Order of two Bloch levels at M in a hexagonal lattice with plane group p6

A particle in the infinite continuum has H = −∇² + V, with

V = −0.5 C₁ + 0.3 C₂
C₁ = cos x + cos y + cos(x − y)
C₂ = cos(3x − 2y) + cos(2x + y) + cos(x − 3y)

The coordinates are the phases bᵢ·r of the cell's reciprocal basis, so ∇² = ∂x² + ∂x∂y + ∂y², with energies in units of ħ²b₁²/2m. Reciprocal vectors G = (h, j) have integer entries, and |G|² = h² + hj + j².

At Bloch vector k = (1/2, 0), sector A is odd under (x, y) → (−x, −y). Sector B is even under (−x, −y). Bound their lowest levels, E_A and E_B, and Δ = E_B − E_A.

Bounds are rounded outwards (lower ones down, upper ones up), and each term in a sum's upper bound is rounded up. Percentages, and bounds on Δ for this V, come from the printed numbers.

Term by term V ≥ −(0.5×3 + 0.3×3) = −2.4, and subdividing the cell proves V ≥ v = −1.32.

Sector A has symmetrized waves of kinetic energy 0.25, 0.75, 1.75, …, of which ten are needed.

function | kinetic energy t | mean square
f₁ = sin(x/2) | 0.25 | 1/2
f₂ = sin(3x/2 − y) | 1.75 | 1/2
f₃ = sin(x/2 + y) | 1.75 | 1/2
f₄ = sin(3x/2) | 2.25 | 1/2
f₅ = sin(3x/2 + y) | 4.75 | 1/2
f₆ = sin(5x/2 − 2y) | 5.25 | 1/2
f₇ = sin(3x/2 − 3y) | 6.75 | 1/2
f₈ = sin(x/2 − 3y) | 7.75 | 1/2
f₉ = sin(7x/2 − 2y) | 9.25 | 1/2
f₁₀ = sin(5x/2 + y) | 9.75 | 1/2

C₁f₁ = −(1/2) f₁ + (1/2) f₂ + (1/2) f₃ + (1/2) f₄
C₂f₁ = −(1/2) f₅ − (1/2) f₆ + (1/2) f₇ − (1/2) f₈ + (1/2) f₉ + (1/2) f₁₀
Vf₁ = 0.25 f₁ − 0.25 f₂ − 0.25 f₃ − 0.25 f₄ − 0.15 f₅ − 0.15 f₆ + 0.15 f₇ − 0.15 f₈ + 0.15 f₉ + 0.15 f₁₀

So f₁ has energy θ = 0.25 + 0.25 = 0.5, and squared couplings (after normalization) w₂ = 0.25² = 0.0625, w₃ = 0.25² = 0.0625, w₄ = 0.25² = 0.0625, w₅ = 0.15² = 0.0225, w₆ = 0.15² = 0.0225, w₇ = 0.15² = 0.0225, w₈ = 0.15² = 0.0225, w₉ = 0.15² = 0.0225 and w₁₀ = 0.15² = 0.0225. W = V − v is nonnegative with mean 1.57 in f₁, so Cauchy–Schwarz gives W ≥ |Wf₁⟩⟨Wf₁|/⟨f₁, Wf₁⟩ (Aronszajn). This rank-one term lifts the lowest level of −∇² + v from −1.07 to at least E, for any E between that and the next level, −0.57, at which Σ w/(t + v − E) ≤ 1.57²/(E + 1.07) − 1.57. At E = −0.58 the left side is 0.125/1.01 + 0.0625/1.51 + 0.0225/4.01 + 0.0225/4.51 + 0.0225/6.01 + 0.0225/7.01 + 0.0225/8.51 + 0.0225/9.01 ≤ 0.124 + 0.042 + 0.006 + 0.005 + 0.004 + 0.004 + 0.003 + 0.003 = 0.191 and the right is at least 3.46, so E_A ≥ −0.58. V averages −0.15 in f₂, so f₁ + u f₂ has energy (0.5 − 0.5 u + 1.6 u²)/(1 + u²), and u = 0.22 gives E_A ≤ 0.45.

Sector B starts at t = 0.25, 0.75, 1.75, …, of which eleven are needed.

function | t | mean square
g₁ = cos(x/2) | 0.25 | 1/2
g₂ = cos(x/2 − y) | 0.75 | 1/2
g₃ = cos(3x/2 − y) | 1.75 | 1/2
g₄ = cos(x/2 + y) | 1.75 | 1/2
g₅ = cos(3x/2) | 2.25 | 1/2
g₆ = cos(3x/2 + y) | 4.75 | 1/2
g₇ = cos(5x/2 − 2y) | 5.25 | 1/2
g₈ = cos(3x/2 − 3y) | 6.75 | 1/2
g₉ = cos(x/2 − 3y) | 7.75 | 1/2
g₁₀ = cos(7x/2 − 2y) | 9.25 | 1/2
g₁₁ = cos(5x/2 + y) | 9.75 | 1/2

C₁g₁ = (1/2) g₁ + g₂ + (1/2) g₃ + (1/2) g₄ + (1/2) g₅
C₂g₁ = (1/2) g₆ + (1/2) g₇ + (1/2) g₈ + (1/2) g₉ + (1/2) g₁₀ + (1/2) g₁₁
Vg₁ = −0.25 g₁ − 0.5 g₂ − 0.25 g₃ − 0.25 g₄ − 0.25 g₅ + 0.15 g₆ + 0.15 g₇ + 0.15 g₈ + 0.15 g₉ + 0.15 g₁₀ + 0.15 g₁₁

Here θ = 0.25 − 0.25 = 0, and w₂ = 0.5² = 0.25, w₃ = 0.25² = 0.0625, w₄ = 0.25² = 0.0625, w₅ = 0.25² = 0.0625, w₆ = 0.15² = 0.0225, w₇ = 0.15² = 0.0225, w₈ = 0.15² = 0.0225, w₉ = 0.15² = 0.0225, w₁₀ = 0.15² = 0.0225 and w₁₁ = 0.15² = 0.0225. Now W has mean 1.07, and E = −0.71 lies between −1.07 and −0.57. The sum is 0.25/0.14 + 0.125/1.14 + 0.0625/1.64 + 0.0225/4.14 + 0.0225/4.64 + 0.0225/6.14 + 0.0225/7.14 + 0.0225/8.64 + 0.0225/9.14 ≤ 1.786 + 0.110 + 0.039 + 0.006 + 0.005 + 0.004 + 0.004 + 0.003 + 0.003 = 1.960, against 1.07²/0.36 − 1.07 ≥ 2.11, so E_B ≥ −0.71. V averages 0 in g₂, so g₁ + u g₂ has energy (−u + 0.75 u²)/(1 + u²), and u = 0.5 gives E_B ≤ −0.25.

So far −1.16 ≤ Δ ≤ 0.33, which leaves the order open. Now let P project on a sector's n functions of least kinetic energy, listed above or not. Ritz's upper bound ignores the rest. Schur's lower bound keeps the couplings to them, but lowers V to −1.32 among them. Aronszajn's lowers W = V + 1.32 ≥ 0 to WP(PWP)⁻¹PW, and also bounds the second level, which Temple's inequality needs.

sector | n | Ritz (upper) | Schur | Aronszajn | Temple | (upper − best lower)/splitting | time
A | 1 | 0.50 | −0.58 | −0.58 | no bound | 156% | 3 ms
A | 4 | 0.41 | 0.16 | 0.22 | −6.19 | 27% | 3 ms
A | 9 | 0.312 | 0.286 | 0.287 | −0.413 | 3.6% | 3 ms
A | 21 | 0.29344 | 0.29264 | 0.29266 | 0.24141 | 0.11% | 13 ms
A | 48 | 0.29270904 | 0.29270816 | 0.29270816 | 0.29258167 | 0.00013% | 7 ms
B | 1 | 0.00 | −0.91 | −0.71 | −26.04 | 103% | 3 ms
B | 4 | −0.354 | −0.434 | −0.421 | −0.522 | 9.7% | 3 ms
B | 9 | −0.388 | −0.401 | −0.401 | −0.458 | 1.9% | 3 ms
B | 21 | −0.39855 | −0.39941 | −0.39938 | −0.40639 | 0.12% | 4 ms
B | 48 | −0.3993322 | −0.3993335 | −0.3993335 | −0.3993588 | 0.00019% | 7 ms

Hence −0.69204254 ≤ Δ ≤ −0.69204036, and B is lower. Among all the levels at this k (uncertified), E_A is band 2 and E_B is band 1.

First-order perturbation theory gives Δ = −0.5. Second order gives 0.5 − 0.125/1.5 − 0.0625/2 − 0.0225/4.5 − 0.0225/5 − 0.0225/6.5 − 0.0225/7.5 − 0.0225/9 − 0.0225/9.5 ≈ 0.365 for A, which is provably too high, by about 10% of |Δ|. For B it gives 0 − 0.25/0.5 − 0.125/1.5 − 0.0625/2 − 0.0225/4.5 − 0.0225/5 − 0.0225/6.5 − 0.0225/7.5 − 0.0225/9 − 0.0225/9.5 ≈ −0.635, which is provably too low, by about 34% of |Δ|.

With λV in place of V, the two unrounded second-order sums predict Δ ≈ −0.5 λ − 0.5 λ².

λ | predicted | certified Δ
−1 | 0 | [0.159, 0.160]
0.25 | −0.156 | [−0.153, −0.152]
0.5 | −0.375 | [−0.337, −0.336]
1 | −1.00 | [−0.693, −0.692]
2 | −3.00 | [−1.09, −1.08]
4 | −10.0 | [−1.30, −1.29]